Anharmonic zero-point energy of H₂I⁺

In dimensionless normal coordinates q ∈ ℝ³, without rotational and Coriolis terms, model H₂I⁺ by H = Σωᵢ(pᵢ² + qᵢ²)/2 + V₃ + V₄ + 0.2Σqᵢ⁶, with pᵢ = −i∂ᵢ. In cm⁻¹, ω₁ = 2208 (I–H stretch), ω₂ = 2208 (I–H stretch) and ω₃ = 905 (bend), and

V₃ = −153q₁³ − 454q₁q₂² + 69q₁q₃²,
V₄ = 14q₁⁴ + 82q₁²q₂² − 30q₁²q₃² + 13q₂⁴ − 38q₂²q₃².

These are the leading terms, rounded, of a fit to B3LYP/def2-TZVPP gradients, and the sextic wall is added by hand. Bound the lowest eigenvalue E. All claims are about this model, not about experiment.

Bounds, including any figure marked "at least", are rounded outwards (lower ones down, upper ones up), and the threshold for t is rounded up. Widths and percentages come from the printed numbers.

The wall is needed. Without it, the potential along q = t(1, 0, 1) is 1556.5t² − 84t³ − 16t⁴, negative beyond t = 7.59, so a wave packet moved out there has arbitrarily low energy.

The harmonic ground state has energy 2660.5, plus ¾(14 + 13) + ¼(82 − 30 − 38) = 23.75 from V₄ and 1.125 from the wall. So E ≤ 2685.375. At second order, V₃'s mean slopes lower this by 422²/4416 = 40.33, and its three-quantum states by 10.73 (7.78 from q₁q₂²). The result, 2634.32, is no bound.

For polynomials Wᵢ(q), ‖(∂ᵢ + Wᵢ)ψ‖² ≥ 0 says that pᵢ² ≥ ∂ᵢWᵢ − Wᵢ². So E ≥ L if the potential plus Σωᵢ(∂ᵢWᵢ − Wᵢ²)/2 − L is a sum of squares. A semidefinite program finds W and Gram matrices of sizes 8, 5, 5 and 2, which are then made exact and checked. The slack is the distance from L to the best upper bound, 2636.93, relative to the 48.4 by which the harmonic state lies above that.

terms in Wᵢ | coefficients | L | slack | time
linear | 4 | 1685.4 | 1970% | 90 ms
linear, and qᵢ², qᵢ³ | 8 | 2363.4 | 565% | 70 ms
any quadratic (without qᵢ³) | 9 | 2371.3 | 549% | 90 ms
cubic in qᵢ and one other mode | 18 | 2627.0 | 21% | 80 ms
any cubic | 18 | 2627.0 | 21% | 80 ms

Ritz's method gives E ≤ 2646.46 with up to 2 quanta (10 states), 2637.00 with up to 4 quanta (35 states) and 2636.93 with up to 6 quanta (84 states). Up to 14 quanta change none of these digits.

The last certificate's largest terms are

W₁ ≈ 0.997q₁ − 0.129 − 0.068q₁² − 0.064q₂² + 0.015q₃²
W₂ ≈ 0.997q₂ − 0.135q₁q₂ − 0.009q₂q₃² + 0.005q₁²q₂ + 0.003q₂³
W₃ ≈ 0.986q₃ + 0.038q₁q₃ − 0.018q₂²q₃ − 0.017q₁²q₃ + 0.0003q₃³

To first order, −454q₁q₂² calls for 2·(−454)/6624 = −0.14 as the coefficient of q₁q₂ in W₂; the optimum has −0.14. The dual program is a relaxation: it minimizes the energy over moments of q that obey just these inequalities. The next table gives the fall in L when one Wᵢ alone is kept linear, and uncertified moments for linear W / cubic W / the best Ritz state.

mode | loss | ⟨q⟩ | ⟨q²⟩ | ⟨q⁴⟩
1 (2208) | 160 | 0.048 / 0.191 / 0.187 | 0.607 / 0.553 / 0.546 | 10.60 / 0.72 / 0.92
2 (2208) | 240 | 0 | 0.914 / 0.517 / 0.512 | 24.74 / 0.61 / 0.79
3 (905) | 0.85 | 0 | 1.296 / 0.513 / 0.513 | 49.78 / 0.80 / 0.79

Of the first row's slack, the second row (one-mode terms) removes 71%, and the fourth (those and pairs of modes) 99.0%. For this model of H₂I⁺, 2627.0 ≤ E ≤ 2636.93, a width of 0.38% of E. The harmonic value 2660.5 is too high by at least 23, and the second-order one is not excluded. With the wall raised from 0.2, the same methods give [2632.3, 2639.6] (width 7.3) at 0.6 and [2640.3, 2648.5] (width 8.2) at 2.

Gaps and ratios use the printed bounds unless stated. Intermediate decimals and uncertified values are each rounded from full precision. The final lower bound is the row 'any cubic', and needs its whole certificate, not just the terms printed.